Bounds on the magnetization curve of the spin-1/2 Heisenberg antiferromagnet on a modulated simple cubic lattice, J = (1, 1/2, 1, 1/3)

Spins 1/2 sit on an infinite simple cubic lattice with a periodic pattern of couplings. Its 3D cell has three sites (A1, A2, B), and A1(1,0,0) is A1 shifted by (1,0,0) cells. Each cell's nine bonds form four symmetry classes:
class 1, J₁ = 1: A1–A1(1,0,0), A2–A2(1,0,0) (making chains)
class 2, J₂ = 1/2: B–B(1,0,0) (making chains)
class 3, J₃ = 1: A1–B, A1–B(0,−1,0), A2–B(0,0,1), A2–B(0,1,1) (making one-dimensional strands)
class 4, J₄ = 1/3: A1–A2, A1–A2(0,−1,0) (making chains)
H = Σ J Sᵢ·Sⱼ − h Σ Sᶻᵢ counts each bond once, with ħ = 1. Bound the ground-state energy per site e at every h ≥ 0, and the field h* at which all spins become polarized.

Decimal bounds and ranges are rounded outwards (lower ends down, upper ends up). Gaps and the trial energy's size come from the rounded bounds.

Let c₁, c₂, c₃, c₄ be the mean of ⟨S·S⟩ over each class, and m that of ⟨Sᶻ⟩, which by site letter is m = (2/3)m(A) + (1/3)m(B). Then e = (2/3)c₁ + (1/6)c₂ + (4/3)c₃ + (2/9)c₄ − hm. A piece with total spin T has Tᶻ ≤ T, so any rising line under its levels, plotted against T, is an operator inequality in Tᶻ. Averaged over the piece's symmetry copies, it holds for these means in any state. S₁, S₂, … are a piece's spins as listed, and a sum of spins shares its letter with its quantum number.

The bond A1–A1(1,0,0) has levels −3/4, 1/4 at T = 0, 1, so c₁ ≥ max[−3/4, 2m(A) − 3/4].
The bond B–B(1,0,0) likewise gives c₂ ≥ max[−3/4, 2m(B) − 3/4].
The bond A1–B likewise gives c₃ ≥ max[−3/4, m(A) + m(B) − 3/4].
The bond A1–A2 likewise gives c₄ ≥ max[−3/4, 2m(A) − 3/4].
(a) On the four-arm star {A1, B, A1(1,0,0), A1(−1,0,0), B(0,−1,0)}, K = S₂+S₃+S₄+S₅ and T = S₁+K give S₁·K = (1/2)T(T+1) − (1/2)K(K+1) − 3/8. Its lowest level for each T is −1, −3/2, 1 at T = 1/2, 3/2, 5/2, and Tᶻ averages to 3m(A) + 2m(B). So
  2c₁ + 2c₃ ≥ max[−3/2, (15/2)m(A) + 5m(B) − 21/4].
(b) The four-arm star {B, A1, A1(0,1,0), A2(0,0,−1), A2(0,−1,−1)} has the levels of (a), and Tᶻ averages to 4m(A) + m(B). So
  4c₃ ≥ max[−3/2, 10m(A) + (5/2)m(B) − 21/4].
(c) On the six-arm star {A1, A2, B, A1(1,0,0), A1(−1,0,0), A2(0,−1,0), B(0,−1,0)}, K = S₂+…+S₇ and T = S₁+K give S₁·K = (1/2)T(T+1) − (1/2)K(K+1) − 3/8. Its lowest level for each T is −1, −3/2, −2, 3/2 at T = 1/2, 3/2, 5/2, 7/2, and Tᶻ averages to 5m(A) + 2m(B). So
  2c₁ + 2c₃ + 2c₄ ≥ max[−2, (35/2)m(A) + 7m(B) − 43/4].
(d) On the square {A1, B(1,0,0), B, A1(1,0,0)} (opposite corners first), K = S₁+S₂, L = S₃+S₄ and T = K+L give K·L = (1/2)T(T+1) − (1/2)L(L+1) − (1/2)K(K+1). Its lowest level for each T is −2, −1, 1 at T = 0, 1, 2, and Tᶻ averages to 2m(A) + 2m(B). So
  c₁ + c₂ + 2c₃ ≥ max[−2, 2m(A) + 2m(B) − 2, 4m(A) + 4m(B) − 3].

Minimizing e under these, with c₁ ≤ 1/4, c₂ ≤ 1/4, c₃ ≤ 1/4, c₄ ≤ 1/4, |m(A)| ≤ 1/2 and |m(B)| ≤ 1/2, gives a broken line:
h | optimal c₁, c₂, c₃, c₄ | optimal m(A), m(B) | e ≥
0 to 1 | −3/8, −3/4, −3/8, −1/4 | 3/16, −1/8 | −67/72 − (1/12)h
1 to 5/3 | −3/8, −1/8, −3/8, −1/4 | 3/16, 3/16 | −119/144 − (3/16)h
5/3 to 35/9 | −5/16, −3/16, −3/8, −5/16 | 7/32, 5/32 | −233/288 − (19/96)h
35/9 to 13/3 | −3/8, −1/8, −1/4, −3/8 | 3/16, 5/16 | −11/16 − (11/48)h
13/3 to 44/9 | 1/20, −11/20, −1/4, 1/20 | 2/5, 1/10 | −137/360 − (3/10)h
above 44/9 | 1/4, 1/4, 1/4, 1/4 | 1/2, 1/2 | 43/72 − (1/2)h
As e is concave in h, and its slope is at least −1/2, only the corners need proof, each by a positive combination of the inequalities. For example:
  h = 0: e = (1/6)c₂ + (4/9)(c₁ + c₃) + (2/3)c₃ + (2/9)(c₁ + c₃ + c₄) ≥ −1/8 − 1/3 − 1/4 − 2/9 = −67/72
  h = 35/9: e = (25/54)(c₁ − 2m(A)) + (26/27)(c₃ − m(A) − m(B)) + (5/27)(c₄ − 2m(A)) + (1/27)(c₁ + c₃ + c₄) + (1/6)(c₁ + c₂ + 2c₃ − 2m(A) − 2m(B)) ≥ −25/72 − 13/18 − 5/36 − 1/27 − 1/3 = −341/216
  h = 44/9: e = (2/3)(c₁ − 2m(A)) + (1/6)(c₂ − 2m(B)) + (100/81)(c₃ − m(A) − m(B)) + (2/9)(c₄ − 2m(A)) + (1/81)(8c₃ − 20m(A) − 5m(B)) ≥ −1/2 − 1/8 − 25/27 − 1/6 − 7/54 = −133/72

Trial states give upper bounds. In the cone state the spins have azimuth 0° at A1, 180° at A2, 180° at B, advancing by 180°, 0° and 180° per cell along the axes, and one polar angle θ. So e ≤ −(43/72) sin²θ + (43/72) cos²θ − (1/2)h cos θ, which is least at cos θ = (9/43)h, up to 1.
State 1 has all spins up: c₁ = 1/4, c₂ = 1/4, c₃ = 1/4, c₄ = 1/4 and m = 1/2, so e ≤ 43/72 − (1/2)h.

The pieces are added one at a time below. Gaps are relative to 0.597, the size of the trial energy at h = 0. The last column is what the inequalities allow once e is at most the trial energy, before that is rounded.
h | e ≥ from bonds | with (a) | with (b) | with (c) | with (d) | e ≤ | gap | m over its saturated value
0 | −1.792 | −1.292 | −1.042 | −0.931 | −0.931 | −0.597 (cone) | 56% | ≤ 0.50
1 | −1.792 | −1.292 | −1.084 | −1.056 | −1.014 | −0.649 (cone) | 61% | ≤ 0.62
2 | −1.792 | −1.375 | −1.271 | −1.247 | −1.205 | −0.806 (cone) | 67% | ≤ 0.73
3 | −1.792 | −1.514 | −1.459 | −1.445 | −1.403 | −1.068 (cone) | 56% | 0.09 to 0.83
4 | −1.792 | −1.681 | −1.646 | −1.643 | −1.605 | −1.434 (cone) | 29% | 0.28 to 0.93

Above h = 44/9 the lower bound equals the polarized state's energy, so h* ≤ 44/9. The cone is lower than that state up to h = 43/9. So 4.777 ≤ h* ≤ 4.889.